Diffusion coefficient of a lattice gas whose particles have two internal states

Each site of an infinite chain is empty (0) or holds one particle, in state X or Y. Strings of adjacent sites change at these rates, which add where two rules make the same change:
X0 ⇌ 0X: 4 both ways
Y0 ⇌ 0Y: 1 both ways
XY ⇌ YX: 2 both ways
X ⇌ Y: 1/2 both ways
XY ⇌ YY: 1 both ways
YX ⇌ YY: 1 both ways
In equilibrium the sites are independent, and 0, X, Y have probabilities 1/4, 3/8, 3/8. Particles are conserved, so there is no gap: if nothing else is conserved, hydrodynamics predicts that a wave of small wave number k relaxes at the rate Dk². Bound the Green–Kubo coefficient D.

Bounds are rounded outwards (lower ones down, upper ones up). Percentages come from the printed bounds, and the one after “at least” is rounded down.

The density is 3/4, and the particle number's variance per site is χ = 3/16. By the Varadhan–Spohn formula, Dχ is the infimum of ΣPc(d + δG)². The sum is over the forward moves, of probability P, rate c and particle displacement d, and δG is the change in any weighted count G of local patterns. G = 0 gives Dχ ≤ (3/32)(4) + (3/32) = 15/32, so D ≤ 5/2.

Upper bounds. Let N count a pattern, with * for any site. Scaling one count optimally removes b²/A, where b = ΣPc·d·δG and A = ΣPc·δG². For G = N(XY) − N(YX), the flux Pc splits by (d, δG), apart from (0, 0), as (0, −2): 9/512, (0, −1): 45/256, (0, 1): 9/128, (1, −2): 27/2048, (1, −1): 45/1024, (1, 0): 375/2048, (1, 1): 45/256, (1, 2): 27/512. The distinct gains from a pattern of up to 3 sites that contains no 0, alone or less its mirror image:
G | b | A | D ≤
N(XY) | 27/256 | 567/1024 | 2.393
N(XXY) | 81/2048 | 0.2575 | 2.468
N(XYY) | 81/2048 | 0.3333 | 2.475
N(XY) − N(YX) | 27/128 | 819/1024 | 2.204
N(XXY) − N(YXX) | 81/1024 | 0.2839 | 2.383
N(XYY) − N(YYX) | 81/1024 | 0.3761 | 2.412
Together, N(XY) − N(YX), N(X*Y) − N(Y*X) and N(XYY) − N(YYX) have A = [[52416,−21312,16200], [−21312,54144,11664], [16200,11664,24651]]/65536 and b = (27/128, 0, 81/1024). The weights −A⁻¹b = (−0.366, −0.167, 0.109) remove b·A⁻¹b, and give D ≤ 2.135.

Lower bounds. Take other reversible rates a, of either sign, on the same moves, such that forward minus backward rates in a window equal h(window less its last site) − h(window less its first). Then ΣPa·δG = 0 for every G, and Cauchy–Schwarz gives Dχ ≥ (ΣPad)²/Σ(Pa²/c).
With each rule padded to 2 sites (an odd extra site goes on the right), take a = 11 for X0→0X (c = 4), 7 for Y0→0Y (c = 1), 3 for XY→YX (c = 2), 1 for XY→YY (c = 3/2), −1 for YX→YY (c = 1), and otherwise 0. Here c counts only the rules as padded. Then h = 11[X] + 7[Y], where brackets test a pattern. So Dχ ≥ (27/16)²/(531/64), and D ≥ 108/59.
With each rule padded to 3 sites (an odd extra site goes on the right), take a = 17 for X00→0X0 (c = 4), 17 for X0X→0XX (c = 4), 17 for X0Y→0XY (c = 4), 9 for Y00→0Y0 (c = 1), 9 for Y0X→0YX (c = 1), 9 for Y0Y→0YY (c = 1), 4 for XY0→YX0 (c = 2), 3 for XYX→YXX (c = 2), 3 for XYY→YXY (c = 2), 2 for 0XX→0YX (c = 1/2), 2 for 0XY→0YY (c = 1/2), −2 for XX0→XY0 (c = 1/2), −2 for YX0→YY0 (c = 3/2), −1 for YXX→YYX (c = 3/2), −1 for YXY→YYY (c = 3/2), 1 for XYX→YYX (c = 1), 1 for XYY→YYY (c = 1), and otherwise 0. Here c counts only the rules as padded. Then h = 17[X*] − 2[XX] − 2[XY] + 9[Y*] + 2[YX] + 2[YY]. So Dχ ≥ (39/16)²/(8313/512), and D ≥ 1.951.

Optimizing over all patterns, or all such rates, within a window:
sites | independent choices of a | D ≥ | D ≤ | seconds
2 | 3 | 1.831 | 2.204 | <0.01
3 | 7 | 1.953 | 2.134 | 0.01
4 | 24 | 2.021 | 2.115 | 0.05
5 | 68 | 2.060 | 2.109 | 1
6 | 209 | 2.079 | – | 1

So 2.079 ≤ D ≤ 2.109, a width of 1.4% of the upper bound. The uncorrelated estimate G = 0 is too high by at least 18%. With the same rates at other densities (a on 5 sites, G on 4):
density | bound from G = 0 | D ≥ | D ≤
1/4 | 2.500 | 2.342 | 2.366
1/2 | 2.500 | 2.196 | 2.237
9/10 | 2.500 | 1.982 | 2.043
27/28 | 2.500 | 1.950 | 2.013